The spinless Salpeter equation for a particle of mass 1 in a sum of two powers

In the continuum in three dimensions (ħ = c = 1), H = √(p² + 1) + V(r), with V = r^(2/3) − 1/r^(2/3). Bound the lowest level E for ℓ = 0, 1 and 3. Gaps are relative to the kinetic energy, without the rest mass.

Bounds are rounded outwards (lower ones down, upper ones up). Gaps and other percentages come from the printed numbers.

Two local substitutes for the root give lower bounds. One is Herbst's inequality, which in the sector ℓ is |p| ≥ C/r with C = 2Γ(ℓ/2 + 1)²/Γ(ℓ/2 + ½)². It's applied after √(p² + 1) ≥ s|p| + √(1 − s²) for any s in [0, 1]. The other uses that the square root is operator monotone: for any φ(r), 1 + p² ≥ M = 1 + φ′ + (2ℓ + 2)φ/r − φ², so H ≥ V + √M if M ≥ 0. From above, the root lies below each tangent (1 + p² + μ²)/(2μ), which gives a Schrödinger operator, and Ritz's method can take it exactly in momentum space. All bounds are proved in interval arithmetic. Brackets show the gap to the best bound on the other side.

For ℓ = 0, where the kinetic energy is about 1.12 (uncertified):
- With C = 2/π and s = 0.89, V + 0.89C/r ≥ 0.1, with its minimum at r ≈ 0.33, and the mass adds about 0.456, so E ≥ 0.55 (69%).
- φ = 0.5/r gives M = 0.25/r² + 1 and E ≥ 0.10 (109%), tightest at r ≈ 0.22.
- φ = 0.013/r + 4/(2 + r) gives M = 0.012831/r² + 1 + 7.896/(r(2 + r)) − 20/(2 + r)² and E ≥ 1.07 (22%), tightest at r ≈ 0.58.
- φ = 0.039/r + 3.03/(2 + r) + 0.946r e^(−0.5r) gives M = 0.037479/r² + 1 + 5.82366/(r(2 + r)) + 2.764212e^(−0.5r) − 0.473r e^(−0.5r) − 12.2109/(2 + r)² − 5.73276r e^(−0.5r)/(2 + r) − 0.894916r²e^(−r) and E ≥ 1.232 (7.8%), tightest at r ≈ 0.60.
- The best φ solves a Klein–Gordon problem: a validated node count shows 1 + p² ≥ max(1.238 − V, 0)², so E ≥ 1.238 (7.2%).
- The nonrelativistic tangent μ = 1 adds 1 to the level of p²/2 + V, at most 0.7290, so E ≤ 1.729 (44%).
- The tangent μ = 1.98 adds about 1.2425 to the level of p²/3.96 + V, at most 0.2373, so E ≤ 1.480 (22%).
- The radial function e^(−2.1r) has ⟨V⟩ ≈ −0.7791 and ⟨p²⟩ = 4.41, so Jensen's inequality would put its kinetic term below 2.3260. Its momentum density, ∝ p²/(p² + 4.41)⁴, gives about 2.1020, so E ≤ 1.323 (7.6%).
- Polynomials of 4, 6 and 8 terms times e^(−4r) give E ≤ 1.32456, 1.31939 and 1.31904 (1.2 s).
So 1.238 ≤ E ≤ 1.31904, a gap of 7.2%. The last Ritz step gained 0.43% of that.

For ℓ = 1, where the kinetic energy is about 0.962 (uncertified):
- With C = π/2 and s = 0.85, V + 0.85C/r ≥ 1.3351, with its minimum at r ≈ 1.0, and the mass adds about 0.5268, so E ≥ 1.861 (41%).
- φ = 1.5/r gives M = 2.25/r² + 1 and E ≥ 1.800 (48%), tightest at r ≈ 0.95.
- φ = 0.35/r + 1.89r e^(−0.5r) gives M = 0.9275/r² + 1 + 8.127e^(−0.5r) − 0.945r e^(−0.5r) − 3.5721r²e^(−r) and E ≥ 2.212 (4.8%), tightest at r ≈ 1.7.
- φ = 0.14/r + 0.86r e^(−0.5r) + 0.986r/(0.2 + r) gives M = 0.4004/r² + 1 + 4.65392/(0.2 + r) + 4.0592e^(−0.5r) − 0.43r e^(−0.5r) − 0.986r/(0.2 + r)² − 0.972196r²/(0.2 + r)² − 1.69592r²e^(−0.5r)/(0.2 + r) − 0.7396r²e^(−r) and E ≥ 2.228 (3.1%), tightest at r ≈ 0.47 and 1.5.
- The best φ gives E ≥ 2.239 (2.0%).
- The nonrelativistic tangent μ = 1 adds 1 to the level of p²/2 + V, at most 1.5850, so E ≤ 2.585 (36%).
- The tangent μ = 1.93 adds about 1.2241 to the level of p²/3.86 + V, at most 1.1102, so E ≤ 2.335 (10%).
- The radial function r e^(−1.8r) has ⟨V⟩ ≈ 0.3115 and ⟨p²⟩ = 3.24, so Jensen's inequality would put its kinetic term below 2.0592. Its momentum density, ∝ p⁴/(p² + 3.24)⁶, gives about 1.9483, so E ≤ 2.260 (2.2%).
- Polynomials of 4, 6 and 8 terms times r e^(−2.5r) give E ≤ 2.25799, 2.25795 and 2.25795 (1.3 s).
So 2.239 ≤ E ≤ 2.25795, a gap of 2.0%. The last Ritz step gained under 0.1% of that.

For ℓ = 3, where the kinetic energy is about 1.07 (uncertified):
- With C = 9π/8 and s = 0.87, V + 0.87C/r ≥ 2.493, with its minimum at r ≈ 2.1, and the mass adds about 0.493, so E ≥ 2.98 (23%).
- φ = 3.5/r gives M = 12.25/r² + 1 and E ≥ 2.97 (24%), tightest at r ≈ 2.0.
- φ = 1/r + 0.884r e^(−0.2r) gives M = 6/r² + 1 + 6.188e^(−0.2r) − 0.1768r e^(−0.2r) − 0.781456r²e^(−0.4r) and E ≥ 3.193 (3.3%), tightest at r ≈ 1.9.
- φ = 0.05/r + 0.855r e^(−0.2r) + 0.747e^(−0.2r) gives M = 0.3475/r² + 1 + 5.9013e^(−0.2r)/r + 7.4601e^(−0.2r) − 0.171r e^(−0.2r) − 0.558009e^(−0.4r) − 1.27737r e^(−0.4r) − 0.731025r²e^(−0.4r) and E ≥ 3.2200 (0.73%), tightest at r ≈ 2.9.
- The best φ gives E ≥ 3.2215 (0.59%).
- The nonrelativistic tangent μ = 1 adds 1 to the level of p²/2 + V, at most 2.60615, so E ≤ 3.6062 (36%).
- The tangent μ = 2.1 adds about 1.28810 to the level of p²/4.2 + V, at most 1.98667, so E ≤ 3.2748 (5.0%).
- The radial function r³ e^(−1.9r) has ⟨V⟩ ≈ 1.15481 and ⟨p²⟩ = 3.61, so Jensen's inequality would put its kinetic term below 2.14710. Its momentum density, ∝ p⁸/(p² + 3.61)¹⁰, gives about 2.07718, so E ≤ 3.2320 (0.98%).
- Polynomials of 4, 6 and 8 terms times r³ e^(−2r) give E ≤ 3.227805, 3.227784 and 3.227783 (1.3 s).
So 3.2215 ≤ E ≤ 3.227783, a gap of 0.59%. The last Ritz step gained under 0.1% of that.

The step from ℓ = 0 to ℓ = 1 is therefore between 0.919 and 1.020.